The best order of 8 unequal inverse-square repellers in a linear harmonic trap

8 classical particles move on the x axis: 3 of kind A (charge q = 2, trap energy x²), 3 of kind B (charge q = 3, trap energy 1.5x²), 1 of kind C (charge q = 4, trap energy 2x²) and 1 of kind D (charge q = 6, trap energy 3x²). A pair at distance r adds qq′/r². Find the order in the ground state, and enclose its energy E₀.

Bounds, including the cost of other orders, are rounded outwards (lower ones down, upper ones up), and the closest rival's energy down and its slack up. Percentages come from the printed bounds.

Clusters first. Write each trap energy as kx²/2. The k total 25, so Lagrange's identity bounds the trap energy below by Σ_pairs kk′r²/50, and each pair can be minimized alone.
pair | number | energy | best r | minimum
AA | 3 | (2/25)r² + 4/r² | 2.659 | 1.1314
AB | 9 | (3/25)r² + 6/r² | 2.659 | 1.6971
AC | 3 | (4/25)r² + 8/r² | 2.659 | 2.2627
AD | 3 | (6/25)r² + 12/r² | 2.659 | 3.3941
BB | 3 | (9/50)r² + 9/r² | 2.659 | 2.5456
BC | 3 | (6/25)r² + 12/r² | 2.659 | 3.3941
BD | 3 | (9/25)r² + 18/r² | 2.659 | 5.0912
CD | 1 | (12/25)r² + 24/r² | 2.659 | 6.7882
So E₀ ≥ 75.51. The sum of a triple's three such pair energies has the minimum (certified as below) AAA 4.157 (×1), ABA 5.396 (×9), ACA 6.597 (×3), ADA 8.944 (×3), ABB 7.162 (×9), ACB 8.687 (×9), ADB 11.654 (×9), ADC 14.333 (×3), BBB 9.353 (×1), BCB 11.225 (×3), BDB 14.843 (×3), BDC 17.988 (×3). Each pair lies in 6 triples, and dividing the total by 6 gives E₀ ≥ 88.56. The 70 clusters of 4, divided by 15, give 101.22. The 56 clusters of 5, divided by 20, give 112.01.

In a fixed order each pair energy is convex in x′ − x, so it lies above its tangent at trial positions, a constant force 2qq′/r³. The particles then decouple. With G the net force on one from the others, minimizing kx²/2 − Gx gives E ≥ E_trial − Σ (kx − G)²/(2k) for that whole order. Take AABCDBBA at −4.213, −3.135, −2.088, −0.925, 0.437, 1.736, 2.878, 4.099. For each later particle, a row gives the distance, the pair energy and the force on that particle.
A₁ | 1.078, 3.44209, 6.3861 | 2.125, 1.32872, 1.2506 | 3.288, 0.73999, 0.4501 | 4.65, 0.55498, 0.2387 | 5.949, 0.16954, 0.057 | 7.091, 0.11933, 0.0337 | 8.312, 0.0579, 0.0139
A₂ | 1.047, 5.47341, 10.4554 | 2.21, 1.63797, 1.4823 | 3.572, 0.9405, 0.5266 | 4.871, 0.25288, 0.1038 | 6.013, 0.16595, 0.0552 | 7.234, 0.07644, 0.0211
B₃ | 1.163, 8.87201, 15.2571 | 2.525, 2.82325, 2.2362 | 3.824, 0.61547, 0.3219 | 4.966, 0.36495, 0.147 | 6.187, 0.15674, 0.0507
C₄ | 1.362, 12.9377, 18.9981 | 2.661, 1.69469, 1.2737 | 3.803, 0.82971, 0.4363 | 5.024, 0.31695, 0.1262
D₅ | 1.299, 10.66729, 16.4239 | 2.441, 3.0209, 2.4751 | 3.662, 0.89484, 0.4887
B₆ | 1.142, 6.90097, 12.0858 | 2.363, 1.07454, 0.9095
B₇ | 1.221, 4.02457, 6.5923
particle | G | kx | slack
A₁ | −8.4301 | −8.426 | 4.2×10⁻⁶
A₂ | −6.2583 | −6.27 | 3.4×10⁻⁵
B₃ | −6.3069 | −6.264 | 0.00031
C₄ | −3.6448 | −3.7 | 0.00038
D₅ | 2.6119 | 2.622 | 8.5×10⁻⁶
B₆ | 5.185 | 5.208 | 8.8×10⁻⁵
B₇ | 8.6408 | 8.634 | 7.7×10⁻⁶
A₈ | 8.2024 | 8.198 | 4.8×10⁻⁶
The rows' pair energies sum to 6.41255 + 8.54715 + 12.83242 + 15.77905 + 14.58303 + 7.97551 + 4.02457, and the trap adds 70.14804. The minimum for AABCDBBA is therefore in [140.3014, 140.3024].

trial for AABCDBBA | lower | upper | gap/E₀
equal spacing 1.2 from −4.4, matched to the equilibrium | 109 | 142 | 24%
equilibrium rounded to 0.1 | 133.3 | 140.6 | 5.2%
equilibrium rounded to 0.01 | 140.254 | 140.305 | 0.036%
equilibrium rounded to 0.001 | 140.30148 | 140.30232 | 0.00060%
Measured from the final upper bound, the cluster bounds leave 46%, 37%, 28% and 20%.

The closest rival, AABDCBBA, taken at −4.17, −3.09, −2.04, −0.72, 0.64, 1.79, 2.92, 4.13, has the unbalanced forces −0.085, −0.126, 0.31, 0.044, 0.039, −0.244, −0.051, 0.123, so it can't go below its energy less its slack, 140.427 − 0.037 = 140.39. Certifying all 560 orders (up to reflection) at their equilibria, in interval arithmetic, took 1.1 s. The table has the lowest 14 and the highest two.
rank | order | spacings | E, at least
1 | AABCDBBA | 1.08, 1.05, 1.16, 1.36, 1.30, 1.14, 1.22 | 140.30229
2 | AABDCBBA | 1.08, 1.06, 1.32, 1.36, 1.15, 1.13, 1.22 | 140.426
3 | AABBDCBA | 1.08, 1.04, 1.07, 1.26, 1.39, 1.24, 1.23 | 140.540
4 | AACBDBBA | 1.09, 1.14, 1.15, 1.26, 1.30, 1.14, 1.22 | 140.636
5 | AABDBCBA | 1.08, 1.05, 1.31, 1.26, 1.14, 1.23, 1.22 | 140.694
6 | AACDBBBA | 1.09, 1.15, 1.40, 1.26, 1.05, 1.13, 1.21 | 140.801
7 | ABACDBBA | 1.21, 1.01, 1.04, 1.36, 1.30, 1.14, 1.22 | 140.966
8 | ABADCBBA | 1.21, 1.02, 1.19, 1.35, 1.15, 1.13, 1.22 | 140.989
9 | AABBDBCA | 1.07, 1.04, 1.07, 1.26, 1.28, 1.21, 1.34 | 141.235
10 | ABADBCBA | 1.21, 1.02, 1.18, 1.25, 1.13, 1.23, 1.22 | 141.263
11 | ABABDCBA | 1.21, 1.00, 0.95, 1.26, 1.39, 1.24, 1.23 | 141.272
12 | AABBCDBA | 1.07, 1.04, 1.06, 1.11, 1.36, 1.40, 1.24 | 141.35
13 | AABCBDBA | 1.07, 1.04, 1.15, 1.11, 1.26, 1.40, 1.24 | 141.35
14 | ABBDACBA | 1.22, 1.14, 1.29, 1.13, 1.02, 1.23, 1.22 | 141.42
559 | CBAAABBD | 1.26, 0.92, 0.78, 0.77, 0.87, 1.01, 1.34 | 155.44
560 | CBBAAABD | 1.27, 1.04, 0.88, 0.77, 0.77, 0.90, 1.33 | 155.64
The first equilibrium's energy is at most 140.30230. So 140.30229 ≤ E₀ ≤ 140.30230, and the ground state is AABCDBBA. Any inequivalent order costs at least 0.12 more, about 0.086% of E₀.